Casimir inequalities for the spin-½ Heisenberg bond-alternating diamond chain

Each cell n ∈ ℤ has spins aₙ, bₙ and cₙ of length ½ (ħ = 1), and

H = Σₙ [2 (aₙ·bₙ + aₙ·cₙ) + 4 (bₙ·aₙ₊₁ + cₙ·aₙ₊₁) − bₙ·cₙ].

Bound the ground-state energy per cell, e, in exact rationals by adding angular momenta.

Bounds and percentage ranges are rounded outwards (lower ends down, upper ends up), but a fraction's decimal after ≈ is rounded to the nearest. The gap and percentages come from the printed bounds.

Averaged over n, let x = ⟨aₙ·bₙ + aₙ·cₙ⟩/2, y = ⟨bₙ·aₙ₊₁ + cₙ·aₙ₊₁⟩/2 and z = ⟨bₙ·cₙ⟩, so that e = 4x + 8y − z. A block here is two groups of spins, with one coupling inside each and one between them. The pairs in a group of total length A add up to [A(A + 1) − Σs(s + 1)]/2, and groups of lengths A ≥ B have a scalar product in [−B(A + 1), AB]. A block's lowest level, averaged over its images under the lattice's symmetries, is a linear inequality on the means, and a linear program combines these.

Single bonds give x ≥ −3/4, y ≥ −3/4 and z ≤ 1/4, so e ≥ −3 − 6 − 1/4 = −37/4 = −9.25.

Blocks of three spins:
- a₁·(b₁ + c₁) ≥ −½×(1 + 1), so x ≥ −1/2 (the last optimum had −3/4).
- a₂·(b₁ + c₁) ≥ −½×(1 + 1), so y ≥ −1/2 (was −3/4).
Then e = 4x + 8y − z ≥ −2 − 4 − 1/4 = −25/4 = −6.25. An optimal point is x = −1/2, y = −1/2, z = 1/4.

Blocks of four spins:
- a₂·(b₁ + c₁ + b₂) ≥ −½×(3/2 + 1), so x + 2y ≥ −5/4 (was −3/2).
Then e = 4(x + 2y) − z ≥ −5 − 1/4 = −21/4 = −5.25. An optimal point is x = −5/12, y = −5/12, z = 1/4. Such blocks of five or six gain nothing in x, y and z alone.

All two-group blocks of up to six among seven consecutive spins (ordered a₁, b₁, c₁, a₂, …), with 11 unknowns, stay at −21/4.

From above, take products of blocks in which two groups at full length are coupled to their least total spin. The projection theorem gives the moments, and a bond between blocks has their product. Periods of 1, 2 and 3 cells were searched.
- Single spins, repeated every cell: point a₁ up and b₁, c₁ down. Then x = −1/4, y = −1/4 and z = 1/4, so e ≤ −13/4 = −3.25.
- Pairs: nothing lower was found.
- Up to five spins, repeated every cell: couple b₁ + c₁ (spin 1) with a₂ to total spin ½, pointing up, so that, for example, ⟨b₁·a₂⟩ = −1/2, ⟨bᶻ₁⟩ = 1/3 and ⟨aᶻ₂⟩ = −1/6. Then x = −1/18, y = −1/2 and z = 1/4, so e ≤ −161/36 ≈ −4.4722.

Numerically, locally translation-invariant density matrices on 11 spins certify e ≥ −4.8415 (0.9 s for the best cluster tried), and a matrix-product state of bond dimension 32 certifies e ≤ −4.8389 (0.5 s). The gap between the rational bounds −21/4 and −161/36 is 0.778, about 16% of |e| ≈ 4.8389. By the numerical bounds, the rational lower bound's own error is 52 to 53% of that gap.

The matrix-product state has x = −0.237, y = −0.455 and z = 0.250 (uncertified). Its excess over −21/4 is the sum of each inequality's slack times its multiplier:

inequality | slack | multiplier | product
x + 2y ≥ −5/4 | 0.103 | 4 | 0.412
z ≤ 1/4 | 0.000 | 1 | 0.000

These products, from the rounded means, add up to 0.412.